Landau levels with both Rashba and Dresselhaus coupling

An electron in the continuum plane has H = ½π² + 0.4(σ_xπ_y − σ_yπ_x) + 0.1(σ_xπ_x − σ_yπ_y) − ½σ_z, with π = p + (−y, x) for a field B = 2, Pauli matrices σ and ħ = m = e = 1. With n the Landau index, the parity (−1)ⁿσ_z is conserved. Enclose E, the lowest Landau level of parity −1.

Bounds, including intermediate ones, are rounded outwards (lower ones down, upper ones up). Relative gaps and percentages come from the printed numbers.

The state (n, σ_z) has energy 2(n + ½) − ½σ_z. The Rashba term joins (n, ↑) to (n + 1, ↓), with the squared element 2·2·0.4²(n + 1) = 0.64(n + 1). The Dresselhaus term joins (n, ↓) to (n + 1, ↑), with 0.04(n + 1). The sector is a chain with energies aᵢ and bonds bᵢ from i to i + 1:
i | n, spin | aᵢ | bᵢ²
0 | 0, ↓ | 1.5 | 0.04
1 | 1, ↑ | 2.5 | 1.28
2 | 2, ↓ | 5.5 | 0.12
3 | 3, ↑ | 6.5 | 2.56
4 | 4, ↓ | 9.5 | 0.2
5 | 5, ↑ | 10.5 | 3.84
6 | 6, ↓ | 13.5 | 0.28

Completing the square on the lowering operator leaves 1 − 0.5 − 0.32 = 0.18 for ↑ and 1 + 0.5 − 0.02 = 1.48 for ↓, so H ≥ 0.18.

Cutting the chain gives upper bounds. For lower bounds, Cauchy–Schwarz trades each bond b of the tail for shifts −w and −b²/w of its two sites. If the tail then stays above ε, there are at most as many levels below ε as negative pivots dᵢ = aᵢ − ε − bᵢ²/dᵢ₊₁.

Keep 3 sites, with w alternating between 0.026 and 0.32 from b₂ on. Site 3 becomes 6.5 − 0.32 − 0.12/0.026 ≥ 1.56461, and site 4 becomes 9.5 − 0.026 − 2.56/0.32 ≥ 1.47400. Every two sites these rise by 0.92 and 0. At ε = 1.44569:
  d₂ = 4.05431 − 0.026 ≈ 4.02831
  d₁ = 1.05431 − 1.28/4.02831 ≈ 0.736559
  d₀ = 0.05431 − 0.04/0.736559 ≈ 0.0000034
With no negative pivots, E ≥ 1.44569. The plain cut at ε = 1.44584 has
  d₂ = 4.05416
  d₁ = 1.05416 − 1.28/4.05416 ≈ 0.738435
  d₀ = 0.05416 − 0.04/0.738435 ≈ −0.0000086
With one negative pivot, E ≤ 1.44584.

Keep 5 sites, with w alternating between 0.023 and 0.32 from b₄ on. Site 5 becomes 10.5 − 0.32 − 0.2/0.023 ≥ 1.484347826, and site 6 becomes 13.5 − 0.023 − 3.84/0.32 ≥ 1.477000000. Every two sites these rise by 0.52 and 0. At ε = 1.445696713:
  d₄ = 8.054303287 − 0.023 ≈ 8.031303
  d₃ = 5.054303287 − 2.56/8.031303 ≈ 4.7355505
  d₂ = 4.054303287 − 0.12/4.7355505 ≈ 4.028963044
  d₁ = 1.054303287 − 1.28/4.028963044 ≈ 0.736603674
  d₀ = 0.054303287 − 0.04/0.736603674 ≈ 0.00000000097
With no negative pivots, E ≥ 1.445696713. The plain cut at ε = 1.445696741 has
  d₄ = 8.054303259
  d₃ = 5.054303259 − 2.56/8.054303 ≈ 4.7364607
  d₂ = 4.054303259 − 0.12/4.7364607 ≈ 4.028967886
  d₁ = 1.054303259 − 1.28/4.028967886 ≈ 0.7366040278
  d₀ = 0.054303259 − 0.04/0.7366040278 ≈ −0.00000000095
With one negative pivot, E ≤ 1.445696741.

In exact arithmetic, with gaps relative to the cyclotron energy 2:
sites | first w | lower | upper | relative gap | seconds
1 | 0.055 | 1.444 | 1.501 | 0.029 | 0.03
2 | 0.32 | 1.445 | 1.462 | 0.0085 | 0.03
3 | 0.026 | 1.44569 | 1.44584 | 7.5e-5 | 0.04
4 | 0.32 | 1.4456966 | 1.4457054 | 4.4e-6 | 0.03
5 | 0.023 | 1.445696713 | 1.445696741 | 1.4e-8 | 0.04

The eigenstate's weights on sites 0 to 4 are about 0.9263, 0.0682, 0.0054, 2.9e-5 and 1.1e-6 (uncertified). They give ⟨σ_z⟩ ≈ −0.863. Second-order perturbation theory from site 0 gives 1.5 − 0.04/1 ≈ 1.4600, which is above the best upper bound by 0.72% of 2.

The first three levels of each parity:
parity | level | lower | upper
+1 | 1 | 0.29879 | 0.29880
+1 | 2 | 3.54041 | 3.54042
+1 | 3 | 4.11102 | 4.11103
−1 | 1 | 1.44569 | 1.44570
−1 | 2 | 2.17149 | 2.17150
−1 | 3 | 5.53635 | 5.53636
The ground level has parity +1, and the first gap lies between 1.14689 and 1.14691, against 1 without spin–orbit coupling.